Grand potential of free fermions on the face-centred cubic lattice with second neighbours at T = 1/2

The infinite face-centred cubic lattice with second neighbours has a site at each integer (r₁,r₂,r₃). Sites that differ by (1,0,0), (0,1,0), (0,0,1), (1,−1,0), (1,0,−1) or (0,1,−1) share a bond of type 1, and those that differ by (1,−1,−1), (1,−1,1) or (1,1,−1) share a bond of type 2. Spinless fermions hop with the one-particle matrix h, whose elements are −2 on type 1 and −1 on type 2, with site energies 2 measured from the chemical potential. With Boltzmann's constant 1, bound W = 1 − T ln 2 − Ω, where Ω is the grand potential per site.

Bounds are rounded outwards (lower ones down, upper ones up), and the gaps between them come from the printed numbers.

Over h's eigenvalues ε, Ω = ⟨ε⟩/2 − T⟨ln 2cosh(ε/2T)⟩. So W is the mean of g(x) = (1/2) ln cosh(√x) over the spectrum of x = h². As a sum of T ln(1 + x/ν²) over Matsubara frequencies ν, g has derivatives of alternating sign. The largest absolute row sum of h is 32, so x ≤ 1024.

Summing the squares in a row of hᵏ gives the diagonal of h²ᵏ.
h²: 13×2² + 6×1² = 58; h⁴: 58² + 12×16² + 30×12² + 12×6² + 24×4² + 6×1² = 11578; h⁶: 12×432² + 340² + 6×315² + 24×192² + 12×156² + 24×114² + 8×90² + 48×60² + 6×42² + 24×30² + 12×20² + 24×15² + 24×6² + 6×1² = 4719964.

For k = 0, 1, …, the moments mₖ = ⟨xᵏ⟩ begin 1, 58, 11578, 4719964, 2444869690, 1394858890228. The means of (1024 − x)xᵏ begin 966, 47814, 7135908, 2388373446, 1108687672332.

A Gauss, Radau or Lobatto rule replaces the spectrum by a few weighted nodes with the same moments up to order K, fixing none, one or both ends of x's range as nodes. The others are the roots of a polynomial that is orthogonal under the weight which vanishes at those ends. The rule integrates a Hermite interpolant of g, whose remainder has one sign, so rules with a node at 0 give lower bounds and the others upper bounds.
K = 1: Lobatto gives (483/512) g(0) + (29/512) g(1024), so W ≥ 0.886.
   Gauss gives g(58), so W ≤ 3.462.
K = 2: Radau gives 0.70945 g(0) + 0.29055 g(5789/29), so W ≥ 1.951.
   Radau gives 0.9913 g(7969/161) + 0.008726 g(1024) ≈ 3.1435 + 0.1366, so W ≤ 3.281.
K = 3: Lobatto gives 0.63049 g(0) + 0.36625 g(149.24) + 0.0032620 g(1024) ≈ 0 + 2.110 + 0.051, so W ≥ 2.161.
   Gauss, from the roots of 1369x² − 674740x + 23284638, gives 0.95059 g(37.338) + 0.049409 g(455.53) ≈ 2.575 + 0.510, so W ≤ 3.085.
K = 4: Radau, from the roots of x² − 623.8x + 43152, gives 0.4298 g(0) + 0.5426 g(79.24) + 0.02755 g(544.6) ≈ 0 + 2.2270 + 0.3119, so W ≥ 2.538.
   Radau, from the roots of x² − 426.726x + 13734.5, gives 0.93728 g(35.068) + 0.06182 g(391.7) + 0.0008994 g(1024) ≈ 2.4504 + 0.5903 + 0.0141, so W ≤ 3.055.

Gaps are relative to the last row's midpoint, W ≈ 2.86, and some odd K are skipped.
K | W ≥ | W ≤ | gap/W
5 | 2.609 | 3.001 | 14%
6 | 2.720 | 2.987 | 9.3%
7 | 2.741 | 2.952 | 7.4%
8 | 2.777 | 2.942 | 5.8%
10 | 2.805 | 2.912 | 3.7%
12 | 2.824 | 2.896 | 2.5%
14 | 2.839 | 2.888 | 1.7%
These rules and 14 exact moments took 0.3 s. The high-temperature series begins 29/2 − 5789/12 + 2359982/45 − 4156278473/504 ≈ −8.195×10⁶, with growing terms. At K = 8, knowing only x ≤ 2048 gives W ≤ 2.948, and having no ceiling W ≤ 2.952, which multiply the gap by 1.0 and 1.1.

Now reverse the hopping's sign on the (1,0,0) bonds.
h²: 13×2² + 6×1² = 58; h⁴: 58² + 2×32² + 14×12² + 12×6² + 40×4² + 6×1² = 8506.
The moments become 1, 58, 8506, 1632604, 362594362, 89245496308, …, first differing at m₂. With the same K for both models, it takes K = 8 to prove that this raises Ω, by W ≤ 2.770 against the old bound, W ≥ 2.777.